Consistent marginals for the spin-(2, 1) Heisenberg chain with biquadratic exchange

Each cell n ∈ ℤ has spins aₙ and bₙ of lengths 2 and 1 (ħ = 1), and

H = Σₙ [aₙ·bₙ + bₙ·aₙ₊₁ − 0.1 [(aₙ·bₙ)² + (bₙ·aₙ₊₁)²]].

Bound the ground-state energy per cell, e, by requiring a cluster's density matrix to look translation invariant.

Gaps and percentages come from the printed, rounded numbers.

On the consecutive sites a₁, b₁, a₂, b₂ (written a₁…b₂), sharing each term equally among its copies gives

K = (1/2) (a₁·b₁ + a₂·b₂) + b₁·a₂ − (1/20) [(a₁·b₁)² + (a₂·b₂)²] − (1/10) (b₁·a₂)²,

whose translates add up to H. The lowest sectors of K begin at −5.507 for total spin 1 (7 multiplets), −6.721 for 2 (9) and −5.637 for 3 (8). So e ≥ −6.721 (bounds are verified and rounded outwards). Averaged over translations, the true state has the same reduced density matrix (marginal) on a₁b₁ and a₂b₂, and minimizing ⟨K⟩ under that condition raises the bound to −6.454. To see what matters, each row below requires one more operator to have the same mean on all its copies in the cluster. Each was picked for its gain and simplicity, from up to 13 tried at that step.

operator | copies' means in the previous optimal density matrix | e ≥ | part of the full gain so far
aₙ·bₙ | −2.02, −2.88 | −6.460 | 98%
(aₙ·bₙ)² | 7.20, 7.51 | −6.454 | 100%

The multipliers of these conditions add terms that cancel between translates. Rounded, they give the certificate

K′ = a₁·b₁ + b₁·a₂ − 0.1 (a₁·b₁)² − 0.1 (b₁·a₂)².

The cluster also holds b₂, which this operator leaves free but the sectors count. The lowest sectors of K′ begin at −(51 + √6097)/20 ≈ −6.4542 for total spin 2, −(51 + √6097)/20 ≈ −6.4542 for 3 and −(51 + √6097)/20 ≈ −6.4542 for 4. So e ≥ −6.455. The last row's −6.454 uses the multipliers before rounding, in a separate certificate.

Matrix-product states of bond dimension χ give e ≤ −6.171 (χ = 2), −6.303 (χ = 4) and −6.313 (χ = 8 to 32). The best product state found has −5.200, so the correlation energy is about 1.113. The table's three lower bounds impose no condition, equal means for the terms of H, and equal marginals. The gap from the third to −6.313 is given relative to the correlation energy.

best cluster tried of each length | states | no condition | terms of H | marginals | gap | time
a₁b₁a₂ | 75 | −6.455 | −6.455 | −6.455 | 13% | 0.08 s
a₁…b₂ | 225 | −6.721 | −6.454 | −6.454 | 13% | 0.2 s
a₁…a₃ | 1125 | −6.389 | −6.381 | −6.380 | 6.0% | 0.4 s
a₁…b₃ | 3375 | −6.565 | −6.379 | −6.343 | 2.7% | 0.8 s
b₁…b₄ | 10125 | −6.694 | −6.377 | −6.330 | 1.5% | 9 s

Hence −6.330 ≤ e ≤ −6.313. The lower bound comes from the marginals on b₁…b₄, by a separate certificate that is not printed. On b₁…b₄, operators outside H close 73% of the gap left at −6.377.

uncertified mean | optimum on 4 spins | on 7 | trial state
aₙ·bₙ | −2.488 | −2.448 | −2.442
bₙ·aₙ₊₁ | −2.502 | −2.448 | −2.442
(aₙ·bₙ)² | 7.295 | 7.166 | 7.149
(bₙ·aₙ₊₁)² | 7.335 | 7.166 | 7.149

The optimum has entropy 2.41 bits on a₁…b₂ but 2.63 on a₁b₁, a drop that no translation-invariant state can have.

With coefficient g on O = (aₙ·bₙ)² + (bₙ·aₙ₊₁)², equal marginals within a₁…b₃ and freshly optimized trial states with χ ≤ 16 give:

g | e ≥ | e ≤ | product state | gap | ⟨O⟩ at the optimum | in the trial state
−0.05 | −5.627 | −5.601 | −4.600 | 2.6% | 14.270 | 14.202
−0.1 | −6.343 | −6.313 | −5.200 | 2.7% | 14.358 | 14.297
−0.15 | −7.063 | −7.030 | −5.800 | 2.7% | 14.431 | 14.377
−0.2 | −7.786 | −7.751 | −6.400 | 2.6% | 14.492 | 14.444
−0.3 | −9.240 | −9.201 | −7.600 | 2.4% | 14.590 | 14.551